⁶⁰Zn in the f7/2–p3/2 shell model with pairing and quadrupole forces, spin 4

⁶⁰Zn is modelled as ten protons and ten neutrons outside an inert ⁴⁰Ca core, in the finite basis of the orbits 0f7/2 and 1p3/2 at ε = 0 and 2.1 MeV. They interact only through isovector pairing of time-reversed states, with G = 0.4 MeV (so that a J = 0 pair in one orbit gains (j + ½)G), and the force −0.06 MeV·(r₁r₂/b²)² P₂(cos θ₁₂) between distinct nucleons, for oscillator orbitals of length b. Bound E, the lowest of the 72 levels with spin I = 4.

After allowing for any numerical error, bounds are rounded outwards (lower ones down, upper ones up). Gaps come from the printed numbers, and each set of other percentages is rounded to sum to 100%, counting any unlisted rest.

Diagonal elements of the interaction V, in MeV:
f7/2–f7/2, J = 0…7: −1.89, −0.23, −0.14, −0.01, 0.10, 0.15, 0.10, −0.14
f7/2–p3/2, J = 2…5: −0.17, 0.03, 0.24, −0.30 (T = 0) and −0.18, 0.09, 0.06, 0.14 (T = 1)
p3/2–p3/2, J = 0…3: −1.04, −0.05, 0.15, −0.05
Between J = 0 pairs in f7/2, p3/2, V ≈ [−1.89, −1.44; −1.44, −1.04].

Average over all determinants of protons (f7/2)⁸ (p3/2)², neutrons (f7/2)⁸ (p3/2)². Pair counts times means of the unrounded V, isospin 0 then 1, are 36·(−0.0321) + 84·(−0.0158) for f7/2–f7/2, 16·(−0.0540) + 48·0.0540 for f7/2–p3/2 and 2.5·(−0.0486) + 3.5·(−0.0523) for p3/2–p3/2. With Σε = 8.4, this centroid, taken without regard to spin, is 7.34.

H is the sum over 190 pairs of V + (ε₁ + ε₂)/19, whose lowest eigenvalues, with their (J, T), are at least −2.889 (0, 1), −0.368 (1, 0), −0.319 (5, 0), −0.316 (2, 1), −0.289 (3, 0), −0.136 (7, 0) and −0.130 (4, 1). So E ≥ 190·(−2.889) ≥ −548.91. By Yang's bound one pair state holds at most 20·6/(2·24) = 5/2 pairs, so filling the multiplets gives E ≥ (15/2)·(−2.889) + (15/2)·(−0.368) + (55/2)·(−0.319) + (75/2)·(−0.316) + (35/2)·(−0.289) + (75/2)·(−0.136) + 55·(−0.130) ≥ −62.36.

Minimizing ⟨H⟩ over two-body density matrices that obey necessary conditions gives a lower bound. Coupled to good angular momentum, the matrix has 30 entries, with ⟨I²⟩ = 20 (which fixes the spin only on average). D, Q and G require ⟨O†O⟩ ≥ 0 for O = aa, a†a† and a†a, and T1 and T2 require ⟨O†O + OO†⟩ ≥ 0 for a†a†a† and a†a†a, in blocks labelled by the rank and isospin of O. Where a row's optimum clearly violates a block not yet imposed, one is named.
conditions | blocks, largest size | E ≥ | gap | violated eigenvalue | time
D | 12, 3 | −321.20 | 11101% | G(1, 0): −15 | 20 ms
DQ | 24, 3 | 0.78 | 223% | G(1, 0): −0.57 | 40 ms
DG | 28, 4 | 2.48 | 166% | Q(4, 1): −0.079 | 50 ms
DQG | 40, 4 | 4.01 | 114% | T2(3/2, 1/2): −0.075 | 60 ms
+T1 | 58, 12 | 4.01 | 114% | T2(3/2, 1/2): −0.075 | 0.1 s
+T2 | 79, 34 | 4.80 | 88% | – | 0.4 s
From above, diagonalization (272 states, 0.1 s) gives 7.39. So 4.80 ≤ E ≤ 7.39 MeV, with the lower bound from the +T2 row, whose own certificate isn't printed. Gaps to that upper bound are shares of 2.96 MeV, the depth of V's lowest eigenvalue.

In the trial state, the DQG certificate's squares make up its gap of 3.38 MeV (G 89%, Q 11%). Of its 16 G blocks, these matter most. Listed, from unrounded values, are the lowest eigenvalue at the DQ optimum, the MeV lost if the block is dropped, its squares' value in the trial state, and the main transitions in its leading square.
block | eigenvalue | loss | value | transitions
(3, 0) | −0.57 | 0.49 | 1.38 | 69% p3/2→p3/2, 29% f7/2→f7/2
(0, 1) | −0.06 | 0.14 | <0.001 | 69% f7/2→f7/2, 31% p3/2→p3/2
(1, 0) | −0.57 | 0.076 | 0.28 | 70% f7/2→f7/2, 30% p3/2→p3/2
(5, 0) | −0.14 | 0.046 | 0.62 | 85% p3/2→f7/2, 12% f7/2→p3/2
(2, 0) | −0.14 | 0.038 | 0.28 | 84% p3/2→f7/2, 16% f7/2→p3/2
(4, 0) | −0.14 | 0.013 | 0.26 | 86% p3/2→f7/2, 14% f7/2→p3/2
(1, 1) | −0.09 | 0.0065 | 0.19 | 89% f7/2→f7/2, 11% p3/2→p3/2

The orbits' occupations (uncertified), and the number of pairs in the fullest J = 0 isotriplet:
optimum | f7/2 | p3/2 | pairs
DQ | 14.27 | 5.73 | 5.95
DQG | 15.06 | 4.94 | 3.70
+T1 | 15.06 | 4.94 | 3.70
+T2 | 15.14 | 4.86 | 3.45
diagonalization | 15.22 | 4.78 | 2.81

With ⟨H⟩ ≤ 7.4 (just above the upper bound) added, the last rung proves that the lowest state has, on average, 13.34 to 15.93 nucleons in f7/2 and 4.07 to 6.66 in p3/2. So f7/2 holds at least 0.07 fewer than the 16 of simple filling.